Contact forces on a line: energy bounds for AAAABB with masses 1 : 2

Particles on a continuous line, at zero total momentum, have H = Σpᵢ²/2mᵢ − Σgᵢⱼ δ(xᵢ − xⱼ), with ħ = 1, masses m_A = 1 and m_B = 2, and couplings g_AA = 2, g_AB = 3 and g_BB = 0. Like particles are bosons. Bound the bottom E of the spectrum of AAAABB, and test its stability.

Bounds given as decimals are rounded outwards (lower ones down, upper ones up), and decimal values of ε down. Percentages come from the printed numbers.

Pairs. If the kinetic energy is shared out as Σaᵢⱼpᵢⱼ², with pᵢⱼ conjugate to xᵢ − xⱼ, each attractive pair contributes at least −g²/4a. With μ the reduced mass, the naive a = 1/(10μ) drops the pairs' overall motion, and Hall and Post's a = (mᵢ + mⱼ)/(2μΣm) does not. Their optimized version also mixes spectators' momenta into each pᵢⱼ (particles are numbered alphabetically). Percentages are gaps to the best upper bound, relative to its size.
The attractive pairs AA and AB get a = (1/5, 3/20) and E ≥ 6 × (−5) + 8 × (−15) = −150 (137%), or a = (1/4, 9/32) and E ≥ 6 × (−4) + 8 × (−8) = −88 (39%). With p₁₂ = (p₁ − p₂)/2 and p₁₅ = (p₁ − p₅)/2 − (31/240)(p₂ + p₃ + p₄) − (1/16)p₆, the shares can be a = (0.24151, 0.32649), rounded down, and E ≥ −79.98 (27%).

Orderings. Cut space into the orderings of the particles, and split each contact's g into shares y and y′ for the two orderings that meet there. In one ordering, give the particles numbers u that step up by y from left to right. Completing the squares |∂ᵢΨ + 2mᵢuᵢΨ|², with Σmu shifted to 0, absorbs those shares and leaves the energy ε = −2[Σmu² − (Σmu)²/Σm], so E ≥ min ε. One choice is y = g/2. Another is Barta's, 2mᵢuᵢ = −∂ᵢ ln ψ for ψ = exp(−Σκᵢⱼ|xᵢ − xⱼ|) with κ = μg, and then ε is ψ's local energy. Mirror images are counted together.
Here κ = 1 (AA), 2 (AB) and 0 (BB).
ordering | ε for y = g/2 | 2mu from ψ | its ε
AAAABB | −46 | −7, −5, −3, −1, 8, 8 | −74
AAABAB | −82 | −7, −5, −3, 4, 3, 8 | −66
AAABBA | −37 | −7, −5, −3, 4, 4, 7 | −74
AABAAB | −82 | −7, −5, 0, 1, 3, 8 | −58
AABABA | −82 | −7, −5, 0, 1, 4, 7 | −66
AABBAA | −34 | −7, −5, 0, 0, 5, 7 | −74
ABAAAB | −82 | −7, −4, −1, 1, 3, 8 | −50
ABAABA | −82 | −7, −4, −1, 1, 4, 7 | −58
BAAAAB | −82 | −8, −3, −1, 1, 3, 8 | −42
Halving is limited by AAABAB, where u = (0, 1, 2, 7/2, 5, 13/2) and E ≥ −2[139 − 28²/8] = −82 (30%). Barta's choice is limited by AAAABB, and gives E ≥ −74 (17%).

Best shares. Maximizing min ε, with y + y′ ≥ g at each contact, is a convex problem, whose solution is rounded here. The last column compares its multipliers with the orderings' probabilities in the best one-term trial state, each rounded so that they add up to 1.
ordering | y | ε | probability
AAAABB | 1, 1, 1, 2.156, 0 | −63.47 | 0.095 / 0.085
AAABAB | 1, 1, 2.03, 0.844, 0.704 | −63.47 | 0.118 / 0.113
AAABBA | 1, 1, 2.23, 0, 2.296 | −63.48 | 0.161 / 0.148
AABAAB | 1, 1.958, 0.97, 1, 0.862 | −63.50 | 0.125 / 0.131
AABABA | 1, 2.101, 0.77, 0.728, 2.138 | −63.46 | 0.177 / 0.171
AABBAA | 1, 2.272, 0, 2.272, 1 | −63.48 | 0.093 / 0.086
ABAAAB | 1.915, 1.042, 1, 1, 0.978 | −63.48 | 0.112 / 0.131
ABAABA | 2.022, 0.899, 1, 0.899, 2.022 | −63.48 | 0.082 / 0.085
BAAAAB | 1.085, 1, 1, 1, 1.085 | −63.46 | 0.037 / 0.050
So E ≥ −63.50, and with six decimals in y, E ≥ −63.47 (0.41%, 0.1 s).

Upper bounds. The state exp(−Σ c × gap between neighbours) is continuous if each rate c depends only on the two groups that the gap separates, and an ordering then has weight Π1/c, as does its mirror image.
Barta's ψ has c = 7 (A|AAABB), 8 (B|AAAAB), 12 (AA|AABB), 11 (AB|AAAB), 16 (BB|AAAA), 15 (AAA|ABB) and 12 (AAB|AAB), and the weighted mean of its ε gives E ≤ −62.35. Rates (6.8, 8.9, 12, 12, 16, 15, 13) give −62.94, and a sum of six such terms gives −63.21 (8.0 s).

Result. The same method bounds the fragments, whose energies are the break-up thresholds. For the whole cluster, −63.47 ≤ E ≤ −63.21. The thresholds obey E(AAABB) ≥ −37.80, E(AAAAB) ≥ −34.00, E(AAAB) + E(AB) ≥ −22.00 and E(AABB) + E(AA) ≥ −20.23, and the rest are no lower than the last, so AAAABB is stable by at least 25.